Certified bond orders and spin densities of a C₁₂H₁₂ cation with one pentagon in the Hubbard model

The neutral parent is C₁₂H₁₂, with the SMILES C=CC(C=C)=C1C(=C)C=CC1=C. Its 12 carbons, numbered in that order, have one π orbital each, and the 12 bonds are 1–2–3–4–5, 6–7–8, 9–10–11–12, 3–6, 6–11 and 7–9. The Hamiltonian is H = −t Σ hᵢⱼ + U Σ nᵢ↑nᵢ↓, where hᵢⱼ = Σσ (c†ᵢσ cⱼσ + h.c.) hops along a bond. Here t = 1 and U = 2, so energies are in units of t.

Consider the lowest state of this finite lattice model with 11 π electrons and total spin S = Sᶻ = 1/2, or the equal mixture if there are several. We bound its expectation values of 12 local operators X, such as h₁₂, Sᶻ₈, n₈↑n₈↓ and S₁·S₂. A bond's order is ⟨hᵢⱼ⟩/2.

Bounds are rounded outwards (lower ones down, upper ones up, after a tiny safety margin that can shift even round values). Ratios and percentages come from the printed numbers.

The Hückel levels are −2.374, −1.754, −1.247, −1, −0.765, −0.265, 0.334, 0.445, 1, 1.584, 1.802 and 2.239, so 11 free electrons leave an open shell, with one in the orbital at −0.265. Atom by atom, the frontier orbital is (0.35, 0.09, −0.33, 0.09, 0.35, −0.27, 0.13, 0.48, −0.17, −0.17, 0.13, 0.48) at −0.265. A Lanczos vector of spin 1/2 over 731,808 determinants shows that the lowest doublet has ⟨H⟩ ≤ −10.4471, against −9.6317 for the best determinant found, a correlation energy of 0.8154. So that doublet's ⟨X⟩ lies between the least and greatest values over all moments that obey its ceiling on ⟨H⟩, make ⟨A†B⟩ a positive semidefinite matrix, and have ⟨A†Z⟩ = 0 for Z = Σnᵢ − 11 and the total Sᶻ − 1/2 and S⁺. They are also invariant under the four permutations of the atoms that preserve H. A and B run over 1, cᵢσ, nᵢ, nᵢ↑nᵢ↓, cᵢ↑cᵢ↓ and the spins Sᵢ and the families below, together with adjoints, spin-rotated images and i ↔ j.

level | added | moments | ⟨H⟩ ≥ | room under the ceiling | room/correlation energy | seconds for all X
1 | nᵢ↓cᵢ↑ on the 12 atoms | 566 | −11.0216 | 0.5745 | 70% | 10
2 | Sᶻᵢcⱼ↑ + S⁻ᵢcⱼ↓ on the 12 bonds | 1169 | −10.7088 | 0.2617 | 32% | 44
3 | c†ᵢσ cⱼσ′ and cᵢσ cⱼσ′ on the 12 bonds | 1982 | −10.6893 | 0.2422 | 30% | 180
4 | stationarity conditions, ⟨[H, A†B]⟩ = 0, true of any eigenstate, for A and B of the form cᵢ↑ or nᵢ↓cᵢ↑ | 2110 | −10.6765 | 0.2294 | 28% | 280

Each end of each interval on ⟨X⟩ has its own verified certificate.

X | free electrons | level 1 | level 2 | level 3 | level 4 | symmetry-averaged trial state
h₁₂ | 1.699 | [0.81, 1.91] | [1.08, 1.83] | [1.106, 1.821] | [1.248, 1.701] | 1.570
h₂₃ | 0.956 | [0.30, 1.35] | [0.52, 1.26] | [0.538, 1.242] | [0.671, 1.143] | 0.899
h₃₆ | 1.132 | [−0.01, 1.74] | [0.41, 1.56] | [0.473, 1.550] | [0.617, 1.393] | 1.117
h₆₇ | 0.903 | [0.21, 1.29] | [0.44, 1.18] | [0.470, 1.165] | [0.582, 1.052] | 0.854
h₇₉ | 0.913 | [0.20, 1.53] | [0.42, 1.33] | [0.437, 1.307] | [0.576, 1.158] | 0.845
h₁₂ − h₇₉ | 0.786 | [−0.30, 1.44] | [0.04, 1.19] | [0.068, 1.170] | [0.305, 0.982] | 0.725
Sᶻ₇ | 0.008 | [−0.22, 0.27] | [−0.20, 0.19] | [−0.143, 0.172] | [−0.101, 0.090] | −0.028
Sᶻ₈ | 0.115 | [−0.24, 0.35] | [−0.17, 0.33] | [−0.146, 0.316] | [−0.092, 0.282] | 0.172
n₇↑n₇↓ | 0.252 | [0.00, 0.38] | [0.05, 0.30] | [0.053, 0.288] | [0.109, 0.208] | 0.163
n₈↑n₈↓ | 0.115 | [−0.01, 0.30] | [0.004, 0.204] | [0.005, 0.200] | [0.039, 0.139] | 0.078
S₁·S₂ | −0.270 | [−0.67, 0.67] | [−0.55, −0.19] | [−0.540, −0.210] | [−0.470, −0.264] | −0.399
S₆·S₇ | −0.076 | [−0.64, 0.64] | [−0.32, 0.06] | [−0.281, 0.048] | [−0.258, 0.036] | −0.095

Level 2 proves that bond 1–2 has a higher order than 7–9. No level proves that the interaction lowers ⟨n₈↑n₈↓⟩, that the interaction lowers ⟨S₁·S₂⟩ or that the spin density on atom 7 is negative, as in the trial state. Subtracting level 4's intervals of h₁₂ and h₇₉ would give [0.090, 1.125], 1.53 times as wide as bounding the difference itself. Stationarity narrows the intervals by 11% for S₆·S₇ up to 58% for n₇↑n₇↓.

A worse trial state raises the ceiling. At level 3 the interval for h₇₉ then grows like this:

ceiling raised by | room | interval | width/√room
0 | 0.2422 | [0.437, 1.307] | 1.8
0.2 | 0.4422 | [0.273, 1.439] | 1.8
0.7 | 0.9422 | [−0.018, 1.649] | 1.7
4 | 4.2422 | [−1.053, 2.001] | 1.5

From the first row to the third, the width goes as the room to the power 0.48, near the ½ expected if the least energy at fixed ⟨X⟩ is quadratic in ⟨X⟩.